Casimir bounds for a Heisenberg magnet on a hexagonal prism

Site i has spin sᵢ and spin vector Sᵢ (ħ = 1). Enclose the lowest eigenvalue E₀ of
  (a) H = S₁·S₂ + S₁·S₆ + S₁·S₇ + S₂·S₃ + S₂·S₈ + S₃·S₄ + S₃·S₉ + S₄·S₅ + S₄·S₁₀ + S₅·S₆ + S₅·S₁₁ + S₆·S₁₂ + S₇·S₈ + S₇·S₁₂ + S₈·S₉ + S₉·S₁₀ + S₁₀·S₁₁ + S₁₁·S₁₂, with all spins 3/2
  (b) H = 2S₁·S₂ + 2S₁·S₆ + S₁·S₇ + 2S₂·S₃ + 2S₂·S₈ + 2S₃·S₄ + 2S₃·S₉ + 2S₄·S₅ + S₄·S₁₀ + S₅·S₆ + 2S₅·S₁₁ + 2S₆·S₁₂ + 2S₇·S₈ + 2S₇·S₁₂ + 2S₈·S₉ + 2S₉·S₁₀ + 2S₁₀·S₁₁ + S₁₁·S₁₂, with all spins 3/2
  (c) H = S₁·S₂ + S₁·S₆ + S₁·S₇ + S₂·S₃ + S₂·S₈ + S₃·S₄ + S₃·S₉ + S₄·S₅ + S₄·S₁₀ + S₅·S₆ + S₅·S₁₁ + S₆·S₁₂ + S₇·S₈ + S₇·S₁₂ + S₈·S₉ + S₉·S₁₀ + S₁₀·S₁₁ + S₁₁·S₁₂, with all spins 1/2

(a) Giving each term its own lowest eigenvalue, E₀ ≥ −135/2. Larger blocks can do better, and the addition of angular momenta solves some of them.

If the spins of two groups of sites add up to p ≥ q, the scalar product of their spin vectors is at least −q(p + 1). Allowing stars (a site with some of its neighbours), write H as the sum of the left sides in
  S₂·(S₁ + S₃ + S₈) ≥ −(3/2)·(11/2) = −33/4
  S₄·(S₃ + S₅ + S₁₀) ≥ −33/4
  S₆·(S₁ + S₅ + S₁₂) ≥ −33/4
  S₇·(S₁ + S₈ + S₁₂) ≥ −33/4
  S₉·(S₃ + S₈ + S₁₀) ≥ −33/4
  S₁₁·(S₅ + S₁₀ + S₁₂) ≥ −33/4
So E₀ ≥ −99/2 = −49.5. Allowing bipartite blocks (two groups with every bond between them) gains nothing.

For an upper bound, take the state with
  S₃ + S₅ + S₈ + S₁₀ (spin 6) and S₄ + S₉ (spin 3) coupled to spin 3 up, with scalar product −21 and ⟨S₃ᶻ⟩ = ⟨S₅ᶻ⟩ = ⟨S₈ᶻ⟩ = ⟨S₁₀ᶻ⟩ = 21/16, ⟨S₄ᶻ⟩ = ⟨S₉ᶻ⟩ = −9/8
  S₁ᶻ = S₁₂ᶻ = 3/2, S₁₁ᶻ = S₂ᶻ = S₆ᶻ = S₇ᶻ = −3/2
In a group of sites at its largest spin p, Sᵢ acts as sᵢ/p times the group's spin, and an inner bond gives sᵢsⱼ. The moments follow from a rule: if spins p and q are coupled to total spin S with Sᶻ = S, the first has the mean z component [S(S+1) + p(p+1) − q(q+1)]/(2S + 2). A bond between separate factors of the state gives ⟨Sᵢᶻ⟩⟨Sⱼᶻ⟩. This gives ⟨H⟩ = (3/2)·(−3/2) + (3/2)·(−3/2) + (3/2)·(−3/2) + (−3/2)·(21/16) + (−3/2)·(21/16) − 21/8 − 21/8 − 21/8 − 21/8 + (21/16)·(−3/2) + (21/16)·(−3/2) + (−3/2)·(3/2) + (−3/2)·(21/16) + (−3/2)·(3/2) − 21/8 − 21/8 + (21/16)·(−3/2) + (−3/2)·(3/2) = −657/16 = −41.0625.

Hence −49.5 ≤ E₀ ≤ −41.0625, a gap of 21% of the trial energy's depth below the spectrum's mean (at 0).

(b) Term by term, E₀ ≥ −120.

Allowing stars, write H as the sum of the left sides in
  2S₂·(S₁ + S₃ + S₈) ≥ −2·(3/2)·(11/2) = −33/2
  S₄·(S₃ + S₅) ≥ −(3/2)·4 = −6
  S₄·(S₃ + S₅ + S₁₀) ≥ −33/4
  S₆·(S₁ + S₁₂) ≥ −6
  S₆·(S₁ + S₅ + S₁₂) ≥ −33/4
  S₇·(S₈ + S₁₂) ≥ −6
  S₇·(S₁ + S₈ + S₁₂) ≥ −33/4
  2S₉·(S₃ + S₈ + S₁₀) ≥ −33/2
  S₁₁·(S₅ + S₁₀) ≥ −6
  S₁₁·(S₅ + S₁₀ + S₁₂) ≥ −33/4
The shared terms add up: 1 + 1 = 2 for S₃·S₄, S₄·S₅, S₁·S₆, S₆·S₁₂, S₇·S₈, S₇·S₁₂, S₅·S₁₁, S₁₀·S₁₁. So E₀ ≥ −90. Allowing bipartite blocks gains nothing.

For an upper bound, take the state with
  S₁ + S₃ + S₈ + S₁₀ (spin 6) and S₂ + S₉ (spin 3) coupled to spin 3 down, with scalar product −21 and ⟨S₁ᶻ⟩ = ⟨S₃ᶻ⟩ = ⟨S₈ᶻ⟩ = ⟨S₁₀ᶻ⟩ = −21/16, ⟨S₂ᶻ⟩ = ⟨S₉ᶻ⟩ = 9/8
  S₁₁ᶻ = S₄ᶻ = S₆ᶻ = S₇ᶻ = 3/2, S₁₂ᶻ = S₅ᶻ = −3/2
This gives ⟨H⟩ = 2·(−21/8) + 2·(−21/16)·(3/2) + (−21/16)·(3/2) + 2·(−21/8) + 2·(−21/8) + 2·(−21/16)·(3/2) + 2·(−21/8) + 2·(3/2)·(−3/2) + (3/2)·(−21/16) + (−3/2)·(3/2) + 2·(−3/2)·(3/2) + 2·(3/2)·(−3/2) + 2·(3/2)·(−21/16) + 2·(3/2)·(−3/2) + 2·(−21/8) + 2·(−21/8) + 2·(−21/16)·(3/2) + (3/2)·(−3/2) = −1179/16 = −73.6875.

Hence −90 ≤ E₀ ≤ −73.6875, a gap of 22% of the trial energy's depth below the spectrum's mean (at 0).

(c) Term by term, E₀ ≥ −27/2.

Allowing stars, write H as the sum of the left sides in
  S₂·(S₁ + S₃ + S₈) ≥ −(1/2)·(5/2) = −5/4
  S₄·(S₃ + S₅ + S₁₀) ≥ −5/4
  S₆·(S₁ + S₅ + S₁₂) ≥ −5/4
  S₇·(S₁ + S₈ + S₁₂) ≥ −5/4
  S₉·(S₃ + S₈ + S₁₀) ≥ −5/4
  S₁₁·(S₅ + S₁₀ + S₁₂) ≥ −5/4
So E₀ ≥ −15/2 = −7.5. Allowing bipartite blocks gains nothing.

For an upper bound, take the state with
  S₂ + S₇ (spin 1) and S₁ + S₈ (spin 1) coupled to spin 0, with scalar product −2
  S₄ + S₉ (spin 1) and S₃ + S₁₀ (spin 1) coupled to spin 0, with scalar product −2
  S₆ + S₁₁ (spin 1) and S₅ + S₁₂ (spin 1) coupled to spin 0, with scalar product −2
This gives ⟨H⟩ = −1/2 − 1/2 − 1/2 − 1/2 − 1/2 − 1/2 − 1/2 − 1/2 − 1/2 − 1/2 − 1/2 − 1/2 = −6.

Hence −7.5 ≤ E₀ ≤ −6, a gap of 25% of the trial energy's depth below the spectrum's mean (at 0). Numerically (uncertified) E₀ ≈ −7.0132, so the upper bound has 68% of the slack.